Proving the ground-state spin of a complete bipartite graph of 2 and 5 sites as a site energy varies

The seven sites have one orbital each, and the 10 bonds are 2–3, 1–3, 1–4, 1–5, 1–6, 1–7, 2–4, 2–5, 2–6 and 2–7. The Hamiltonian is H = −t Σ hᵢⱼ + U Σ nᵢ↑nᵢ↓, where hᵢⱼ = Σσ (c†ᵢσ cⱼσ + h.c.) hops along a bond. Here t = 1 and U = 4, so energies are in units of t.

Let H(λ) be this Hamiltonian with the energy of sites 1 and 2 lowered by λ. E(S) is the finite model's lowest energy with seven electrons and total spin S. Which spin is lowest at each point of 2 ≤ λ ≤ 5?

Lower bounds are rounded down, intervals where the spin is proved are rounded inwards, and those that contain a crossing outwards. Percentages come from the printed intervals.

Values on a grid prove nothing in between, but each E is a minimum of functions linear in λ, and so is concave. It therefore lies above the chord through any two lower bounds, between their points, and below the straight line ⟨H(λ)⟩ of any one trial state, whose slope is that state's occupation of the shifted sites, with a minus sign. The lower bounds below come from verified Cholesky factorizations (the numbers of multiplets are 784 for S = 1/2 and 392 for S = 3/2; 0.9 s in all), and the lines from the lowest state at each point, rounded upwards.

λ | E(1/2) ≥ | line above E(1/2) | E(3/2) ≥ | line above E(3/2) | other spins ≥
2 | −7.6657 | −3.2781 − 2.1937λ | −8.0308 | −3.6619 − 2.1843λ | −7.6921
3 | −10.2299 | −1.1898 − 3.0133λ | −10.2621 | −3.4265 − 2.2785λ | −9.9488
3.2 | −10.8361 | −1.0781 − 3.0493λ | −10.7197 | −3.368 − 2.2973λ | −10.4124
4 | −13.3296 | −0.6041 − 3.1813λ | −13.2386 | −0.3823 − 3.214λ | −12.3068
5 | −16.5840 | 0.0338 − 3.3235λ | −16.5219 | 0.2202 − 3.3483λ | −14.7614

The lines above E(1/2) from λ = 4 and 5 meet at λ ≈ 4.48594, at a height of −14.8752. The nearest rival chord, under E(3/2), is at −14.8341 there and clears both ends too, so S = 1/2 on that whole interval. Between λ = 3 and 3.2, the chord under E(1/2) minus the line −3.4265 − 2.2785λ above E(3/2) goes from 0.0321 to −0.1184, which gives S = 3/2 from 3 up to 3.0426. Between λ = 4 and 5, the chord under E(3/2) minus the line −0.6041 − 3.1813λ above E(1/2) goes from 0.0907 to −0.0113, which gives S = 1/2 from 4 up to 4.889. The points were chosen one at a time, each near the middle of a long stretch that was still open. Using every interval's chords and the lines from its two ends, they decide this much:

point added | proved | share of the range left open
2 and 5 | S = 3/2 on (2, 2.46); S = 1/2 on (4.88, 5) | 81%
4 | S = 3/2 on (2, 2.56); S = 1/2 on (3.85, 5) | 43%
3 | S = 3/2 on (2, 3.03); S = 1/2 on (3.56, 5) | 18%
3.2 | S = 3/2 on (2, 3.0426); S = 1/2 on (3.0447, 5) | 0.070%

The quartet and the doublet cross somewhere in 3.0426 ≤ λ ≤ 3.0447. At λ = 3 their lines' slopes are −2.2785 and −3.0133, so raising λ favours the doublet.